Choosing moments to bound the energy of a C₁₂H₁₀ dianion with two squares in the extended Hubbard model

The neutral parent is C₁₂H₁₀, with the SMILES C=CC=CC1=CC=C1C1=CC=C1. Its 12 carbons, numbered in that order, have one π orbital each, and the 13 bonds are 1–2–…–12, 5–8 and 9–12. The Hamiltonian is H = −t Σ hᵢⱼ + U Σ nᵢ↑nᵢ↓ + V Σ (nᵢ − 1)(nⱼ − 1), where hᵢⱼ = Σσ (c†ᵢσ cⱼσ + h.c.) hops along a bond. Here t = 1, U = 8 and V = 1 on the bonds, so energies are in units of t.

E₀ is the lowest energy of this finite lattice model with 14 π electrons. Which of 11 families of constraints raise a lower bound on it most cheaply?

Bounds are rounded outwards (lower ones down, upper ones up). Unless stated otherwise, gaps and percentages come from the printed numbers.

The Hückel levels are ±2.415, ±1.941, ±1.582, ±0.827, ±0.461 and 0 (twice), so 14 free electrons close a shell below a gap of 0.461, at a total of −14.45. With the interaction, the best determinant found, which breaks spin symmetry with |n↑ − n↓| up to 0.91, gives E₀ ≤ 10.472, and a Lanczos vector of spin 0 over 627,264 determinants gives E₀ ≤ 8.730. Their difference, 1.742, serves as the correlation energy.

A ground state makes the matrix ⟨A†B⟩ positive semidefinite for A, B in any list of operators, and has ⟨A†(Σnᵢ − 14)⟩ = 0, so the least ⟨H⟩ under these conditions is a lower bound. The first list has 1, cᵢσ, nᵢ, nᵢ↑nᵢ↓, cᵢ↑cᵢ↓, the spins Sᵢ and their adjoints. Averaging over spin rotations and the symmetry (10↔12) leaves 413 unknown moments, and the bound is 0.397. No state has the optimal moments found. They make atom 2 empty, single and double with probabilities p₀ = 0.000, p₁ = 0.886 and p₂ = 0.114, for which Cauchy–Schwarz limits √(⟨h₁₂⟩² + ⟨h₂₃⟩²) to √(8p₁)(√p₀ + √p₂) = 0.90, yet they have √(1.634² + 1.069²) = 1.95.

At atom 5 the equations of motion are
  [c₅↑, H] = −c₄↑ − c₆↑ − c₈↑ + 8n₅↓c₅↑ + φc₅↑,
  [n₅↓c₅↑, H] = 8n₅↓c₅↑ + φn₅↓c₅↑ − (n₅↓c₄↑ − S⁻₅c₄↓ + c†₄↓c₅↑c₅↓) − (n₅↓c₆↑ − S⁻₅c₆↓ + c†₆↓c₅↑c₅↓) − (n₅↓c₈↑ − S⁻₅c₈↓ + c†₈↓c₅↑c₅↓),
where φ = (n₄ − 1) + (n₆ − 1) + (n₈ − 1) is the potential of the other atoms.
They suggest some of these 11 candidates, each taken together with adjoints, spin-rotated images and i ↔ j:
- Hubbard operators: nᵢ↓cᵢ↑ on the 12 atoms
- hops: Σσ c†ᵢσ cⱼσ on the 13 bonds
- triplet pairs: cᵢ↑cⱼ↑ on the 13 bonds
- spin-dressed electrons: Sᶻᵢcⱼ↑ + S⁻ᵢcⱼ↓ on the 13 bonds
- pair-dressed holes: c†ⱼ↓cᵢ↑cᵢ↓ on the 13 bonds
- electron triples: cᵢ↑cᵢ↓cⱼ↑ on the 13 bonds
- exchange operators: Sᵢ·Sⱼ on the 13 bonds
- distant spin dressings: Sᶻᵢcₖ↑ + S⁻ᵢcₖ↓ on the 13 pairs i, k two bonds apart
- distant pair dressings: c†ₖ↓cᵢ↑cᵢ↓ on the 13 pairs i, k two bonds apart
- two-site density matrices: ρ ⪰ 0 on the 13 bonds
- three-site density matrices: ρ ⪰ 0 on the 17 connected triples

Each round tries every candidate left. The table gives the share of the remaining gap that it closes, and in brackets the moments that it adds. Of those that close at least 2% and a third of the round's largest share, the best per added moment is kept. A row ends when its family is kept. We stop after six rounds. Figures for sets whose bounds aren't printed use unrounded values.

candidate | round 1 | round 2 | round 3 | round 4 | round 5 | round 6
Hubbard operators | 51% (167) | 57% (134)
hops | 31% (340) | 18% (318) | 0% (318) | 5% (232) | 5% (232)
triplet pairs | 0% (58) | <0.1% (58) | 0% (58) | 0% (43) | 0% (43) | 0% (43)
spin-dressed electrons | 0% (452) | 23% (419) | 25% (621) | 20% (464)
pair-dressed holes | 30% (428) | 16% (406) | 1% (608) | 6% (464) | 9% (801) | 7% (801)
electron triples | 0% (295) | 0.3% (273) | 0% (273) | 1% (172) | 0.2% (172) | 0.1% (172)
exchange operators | 0% (260) | 0% (260) | 0% (260) | <0.1% (189) | 0% (189) | 3% (275)
distant spin dressings | 0% (476) | 7% (476) | 26% (636) | 15% (580) | 13% (964) | 14% (964)
distant pair dressings | 4% (448) | 1% (448) | 5% (635) | 7% (579) | 8% (930) | 8% (930)
two-site density matrices | 46% (33)
three-site density matrices | 72% (1036) | 48% (1003) | 43% (968)

round | added | moments | largest block | seconds for the kept set | E₀ ≥ | gap/correlation energy
1 | two-site density matrices | 446 | 22 | 0.5 | 4.265 | 256%
2 | Hubbard operators | 580 | 22 | 0.7 | 6.802 | 111%
3 | three-site density matrices | 1548 | 22 | 5.0 | 7.630 | 63%
4 | spin-dressed electrons | 2012 | 44 | 7.4 | 7.846 | 51%
5 | hops | 2244 | 44 | 9.4 | 7.888 | 48%
6 | distant spin dressings | 3208 | 67 | 24 | 8.006 | 42%

The spin-dressed electrons work together with the two-site density matrices: they raise the bound by under 0.001 in round 1, but by 1.031 in round 2. Once the Hubbard operators are in, the gain from hops falls from 0.803 to under 0.001. Leaving one family out of the final set multiplies its gap by 1.00 (two-site density matrices), 1.49 (Hubbard operators), 1.57 (three-site density matrices), 1.24 (spin-dressed electrons), 1.06 (hops) and 1.16 (distant spin dressings).

Here are some uncertified moments of the optima found, beside the symmetry-averaged trial state's. Spin correlations are left out where the energy needn't fix them yet.

moment | round 1 | round 2 | round 6 | trial state
⟨n₁⟩ | 1.211 | 1.095 | 1.116 | 1.121
⟨n₂⟩ | 1.099 | 1.145 | 1.160 | 1.160
⟨n₃⟩ | 1.093 | 1.177 | 1.221 | 1.261
⟨n₄⟩ | 1.091 | 1.193 | 1.195 | 1.196
⟨n₅⟩ | 1.091 | 1.182 | 1.197 | 1.181
⟨n₆⟩ | 1.130 | 1.167 | 1.149 | 1.162
⟨n₇⟩ | 1.151 | 1.161 | 1.151 | 1.158
⟨n₁↑n₁↓⟩ | 0.229 | 0.117 | 0.134 | 0.139
⟨n₂↑n₂↓⟩ | 0.167 | 0.194 | 0.202 | 0.202
⟨n₃↑n₃↓⟩ | 0.150 | 0.220 | 0.254 | 0.289
⟨n₄↑n₄↓⟩ | 0.136 | 0.225 | 0.232 | 0.234
⟨n₅↑n₅↓⟩ | 0.125 | 0.236 | 0.239 | 0.223
⟨n₆↑n₆↓⟩ | 0.149 | 0.194 | 0.177 | 0.186
⟨n₇↑n₇↓⟩ | 0.170 | 0.188 | 0.179 | 0.189
⟨h₁₂⟩ | 1.181 | 1.015 | 0.932 | 0.974
⟨h₂₃⟩ | 1.357 | 1.015 | 0.890 | 0.839
⟨h₃₄⟩ | 1.256 | 0.995 | 0.957 | 0.924
⟨h₄₅⟩ | 1.141 | 0.955 | 0.925 | 0.913
⟨h₅₆⟩ | 1.000 | 0.850 | 0.733 | 0.617
⟨h₅₈⟩ | 0.999 | 0.768 | 0.697 | 0.587
⟨h₆₇⟩ | 0.933 | 0.899 | 0.777 | 0.817
⟨S₁·S₂⟩ | – | – | −0.407 | −0.443
⟨S₂·S₃⟩ | – | – | −0.224 | −0.181
⟨S₃·S₄⟩ | – | – | −0.251 | −0.225
⟨S₄·S₅⟩ | – | – | −0.242 | −0.282
⟨S₅·S₆⟩ | – | – | −0.185 | −0.155
⟨S₅·S₈⟩ | – | – | −0.135 | −0.101

With the multipliers checked in interval arithmetic, the families kept give 8.006 ≤ E₀ ≤ 8.730. For other values of V, here is the bracket with the first list and Hubbard operators, and the share of it that one more family closes.

V | 0 | 2 | 4 | 8
E₀ ≤ | 9.034 | 8.194 | 2.891 | −35.381
E₀ ≥ | 6.602 | 2.242 | −7.054 | −47.974
hops | 0% | 26% | 37% | 20%
triplet pairs | 0% | 0% | 0% | 7%
spin-dressed electrons | 57% | 14% | 2% | 2%
pair-dressed holes | 4% | 2% | 1% | 1%
electron triples | 0% | 22% | 16% | 55%
exchange operators | 0% | 0% | 0% | 0%
distant spin dressings | 42% | 12% | 2% | 0.4%
distant pair dressings | 10% | 16% | 15% | 15%
two-site density matrices | 32% | 54% | 45% | 82%
three-site density matrices | 63% | 73% | 75% | 99%